Building Bazley's bound for ¹Σ⁺, ³Σ⁺ and ³Π in LiH₂³⁺ (line with spacings R and 5R/4, R = 1.25 bohr)

Two electrons move in the continuum around fixed nuclei: H(1), H(2) and Li lie on a line in that order, with spacings R and 5R/4, where R = 1.25. In atomic units Ĥ = h₁ + h₂ + 1/r₁₂, with h = −∇²/2 − 1/r_H(1) − 1/r_H(2) − 3/r_Li. Energies omit the nuclear repulsion, 1/1.25 + 3/1.5625 + 3/2.8125 ≈ 3.787. The point group is C∞v, of whose rotations about the z axis only multiples of 45° are used to sort the states. In each of the sectors ¹Σ⁺ (totally symmetric), ³Σ⁺ and ³Π (transforming like x), the levels are E₀ ≤ E₁ ≤ …, with each multiplet counted once. Which configurations carry the lower bound on E₀?

Bounds are rounded outwards (lower ones down, upper ones up). Gaps and percentages come from the printed numbers.

The states of h below −0.607 are counted by the eigenvalues above 1 of its Birman–Schwinger kernel. Expanding that in 1950 Sturmians, with a bound on the rest, shows that eigenvalue number 30 is at most 0.985, so there are only 29: 9×σ + 6×π + 3×δ + φ. Gaussian orbitals |i⟩ approximate those, and 4×σ + 2×π more, marked °, allow for correlation. Bounds on their residuals prove h ≥ Σ eᵢ|i⟩⟨i| − 0.607(1 − P), where P projects on all 37. These are the main ones used below, with their radius about the centre of charge, their mean inverse distance from each kind of centre (which shows where they sit) and their e:

orbital | √⟨r²⟩ | ⟨1/r_H(1)⟩ | ⟨1/r_H(2)⟩ | ⟨1/r_Li⟩ | e
1σ | 1.02 | 0.36 | 0.66 | 2.98 | −5.507
2σ | 1.33 | 0.82 | 1.38 | 0.71 | −2.867
1π | 1.70 | 0.39 | 0.60 | 0.79 | −2.023
3σ | 2.06 | 1.00 | 0.72 | 0.61 | −1.872
4σ | 2.3 | 0.35 | 0.43 | 0.80 | −1.775
2π | 2.4 | 0.50 | 0.54 | 0.49 | −1.353
3π | 3.6 | 0.26 | 0.35 | 0.40 | −1.033
6σ | 3.7 | 0.42 | 0.40 | 0.40 | −0.934
7σ | 3.9 | 0.32 | 0.33 | 0.40 | −0.927
5π | 4.7 | 0.28 | 0.30 | 0.28 | −0.758
6π | 6.1 | 0.18 | 0.22 | 0.24 | −0.625
10σ° | 2.3 | 0.42 | 0.67 | 1.50 | −0.459
11σ° | 2.6 | 1.40 | 1.02 | 0.86 | −0.420
12σ° | 2.5 | 0.91 | 0.72 | 1.70 | −0.326
13σ° | 2.5 | 0.64 | 1.56 | 1.15 | −0.082
8π° | 2.8 | 0.35 | 0.60 | 1.11 | −0.026

Without repulsion a configuration has its bare energy, the sum of its e. A state with an electron outside P is only known to lie above −5.507 − 0.607 = −6.114, a ceiling on every bound from these orbitals. Bazley's projection restores part of the repulsion: by Cauchy–Schwarz, 1/r₁₂ is at least the operator that is (Q r₁₂ Q)⁻¹ on a set Q of configurations and 0 elsewhere, so that replacement lowers every level. A bound is set either by an eigenvalue of the matrix inside Q or by something left outside. Q starts from the lowest configuration. Each later step adds the lowest one outside if that holds the bound down, and otherwise the one that gains most at that step. The first few give a certificate: with their bare energies D on a diagonal and a rounded matrix M ≥ Q r₁₂ Q, completing squares in D + M⁻¹ − x leaves as many negative ones as there are eigenvalues below x. That is done with the exact M⁻¹ and shown rounded, without terms under 0.0005, and rounding M and x can leave it a little below the table's row for the same configurations. The conclusions use each table's last row, and not these short certificates.

¹Σ⁺ has 13·14/2 (σ⊗σ) + 8·9/2 (π⊗π) + 3·4/2 (δ⊗δ) + 1·2/2 (φ⊗φ) = 134 configurations. From above, 256 correlated Gaussians give −9.3080, which leaves 1.7060 to recover from bare (1σ)².

added to Q | its bare energy | bound set by | E₀ ≥ | recovered
(1σ)² | −5.507 − 5.507 = −11.014 | Q's matrix | −9.653 | 79.8%
1σ 4σ | −5.507 − 1.775 = −7.282 | Q's matrix | −9.623 | 81.5%
1σ 2σ | −5.507 − 2.867 = −8.374 | Q's matrix | −9.607 | 82.5%
1σ 12σ° | −5.507 − 0.326 = −5.833 | Q's matrix | −9.590 | 83.5%
1σ 11σ° | −5.507 − 0.420 = −5.927 | Q's matrix | −9.578 | 84.2%
1σ 7σ | −5.507 − 0.927 = −6.434 | Q's matrix | −9.561 | 85.2%
1σ 13σ° | −5.507 − 0.082 = −5.589 | Q's matrix | −9.542 | 86.3%
all 134 |  | Q's matrix | −9.449 | 91.7%

For the first three, with x = −9.61:

rows of M | rows of M⁻¹, to four decimals | diagonal of D + M⁻¹ − x
0.736  −0.193  −0.143 | 1.4202  0.1477  0.1174 | 0.0162
−0.193  1.914  −0.073 | 0.1477  0.5386  0.0332 | 2.8666
−0.143  −0.073  1.822 | 0.1174  0.0332  0.5594 | 1.7954

The quadratic form is about 2.867(v₂ + 0.052v₁ + 0.012v₃)² + 1.795(v₃ + 0.064v₁)² + 0.0012v₁². Outside Q nothing is below 1σ 3σ at −7.379, so E₀ ≥ −9.61, against the table's −9.607.

³Σ⁺ has 13·12/2 (σ⊗σ) + 8·7/2 (π⊗π) + 3·2/2 (δ⊗δ) = 109 configurations. From above, 256 correlated Gaussians give −7.7942, which leaves 0.5798 to recover from bare 1σ 2σ.

added to Q | its bare energy | bound set by | E₀ ≥ | recovered
1σ 2σ | −5.507 − 2.867 = −8.374 | Q's matrix | −7.846 | 91.1%
1σ 3σ | −5.507 − 1.872 = −7.379 | Q's matrix | −7.829 | 94.0%
2σ 3σ | −2.867 − 1.872 = −4.739 | Q's matrix | −7.826 | 94.5%
2σ 10σ° | −2.867 − 0.459 = −3.326 | Q's matrix | −7.823 | 95.0%
2σ 6σ | −2.867 − 0.934 = −3.801 | Q's matrix | −7.821 | 95.4%
1σ 10σ° | −5.507 − 0.459 = −5.966 | Q's matrix | −7.820 | 95.6%
1σ 6σ | −5.507 − 0.934 = −6.441 | Q's matrix | −7.816 | 96.2%
all 109 |  | Q's matrix | −7.803 | 98.5%

For the first three, with x = −7.826:

rows of M | rows of M⁻¹, to four decimals | diagonal of D + M⁻¹ − x
1.891  −0.515  −0.187 | 0.5653  0.1191  0.0407 | 0.0173
−0.515  2.404  0.116 | 0.1191  0.4421  −0.0128 | 0.8891
−0.187  0.116  2.259 | 0.0407  −0.0128  0.4467 | 3.5337

The quadratic form is about 3.534(v₃ + 0.012v₁ − 0.004v₂)² + 0.889(v₂ + 0.134v₁)² + 0.0008v₁². Outside Q nothing is below 1σ 4σ at −7.282, so E₀ ≥ −7.826.

³Π has 13·8 (σ⊗π) + 8·3 (π⊗δ) + 3·1 (δ⊗φ) = 131 configurations. From above, 256 correlated Gaussians give −6.8817, which leaves 0.6483 to recover from bare 1σ 1π.

added to Q | its bare energy | bound set by | E₀ ≥ | recovered
1σ 1π | −5.507 − 2.023 = −7.530 | Q's matrix | −6.938 | 91.3%
1σ 3π | −5.507 − 1.033 = −6.540 | Q's matrix | −6.929 | 92.7%
1σ 8π° | −5.507 − 0.026 = −5.533 | Q's matrix | −6.923 | 93.6%
1σ 6π | −5.507 − 0.625 = −6.132 | Q's matrix | −6.918 | 94.4%
1π 4σ | −2.023 − 1.775 = −3.798 | Q's matrix | −6.915 | 94.9%
1σ 2π | −5.507 − 1.353 = −6.860 | Q's matrix | −6.913 | 95.2%
1σ 5π | −5.507 − 0.758 = −6.265 | Q's matrix | −6.912 | 95.3%
all 131 |  | Q's matrix | −6.894 | 98.1%

For the first three, with x = −6.924:

rows of M | rows of M⁻¹, to four decimals | diagonal of D + M⁻¹ − x
1.690  −0.399  −0.173 | 0.6187  0.0842  0.0692 | 0.0127
−0.399  3.303  −0.450 | 0.0842  0.3233  0.0765 | 0.7073
−0.173  −0.450  2.093 | 0.0692  0.0765  0.4999 | 1.8909

The quadratic form is about 1.891(v₃ + 0.037v₁ + 0.040v₂)² + 0.704(v₂ + 0.116v₁)² + 0.0007v₁². Outside Q nothing is below 1σ 2π at −6.860, so E₀ ≥ −6.924, against the table's −6.923.

Taking out of the full Q every configuration with an orbital of one symmetry lowers the bounds by:

orbitals | ¹Σ⁺ | ³Σ⁺ | ³Π
σ | 1.565 (to bare (1σ)²) | 0.571 (to bare 1σ 2σ) | 0.636 (to bare 1σ 1π)
π | 0.036 | 0.003 | 0.636 (to bare 1σ 1π)
δ | under 0.001 | under 0.001 | 0.003
φ | under 0.001 | unused | under 0.001

The full bounds took 42 s. In the vector that attains each (uncertified), the slack comes from the projected repulsion and from replacing h by e. Those two parts reach from the unrounded bound up to that vector's own true energy, and so need not add up to the gap to the Gaussians' upper bound. That gap is also given relative to the ionization energy (the ion's ground energy, from a separate trial function, less this level's upper bound: −5.506 + 9.308 = 3.802 for ¹Σ⁺, −5.506 + 7.794 = 2.288 for ³Σ⁺, −5.506 + 6.881 = 1.375 for ³Π).

sector | leading weights | true − projected repulsion | ⟨h₁ + h₂⟩ − bare | gap
¹Σ⁺ | (1σ)² 0.976, 1σ 2σ 0.0091, 1σ 4σ 0.0073 | 1.6169 − 1.4739 = 0.1430 | 0.0176 | 0.1410 (3.7%)
³Σ⁺ | 1σ 2σ 0.972, 1σ 3σ 0.024, 1σ 5σ 0.00080 | 0.5448 − 0.5402 = 0.0046 | 0.0055 | 0.0088 (0.38%)
³Π | 1σ 1π 0.935, 1σ 2π 0.039, 1σ 3π 0.019 | 0.5888 − 0.5789 = 0.0099 | 0.0065 | 0.0123 (0.89%)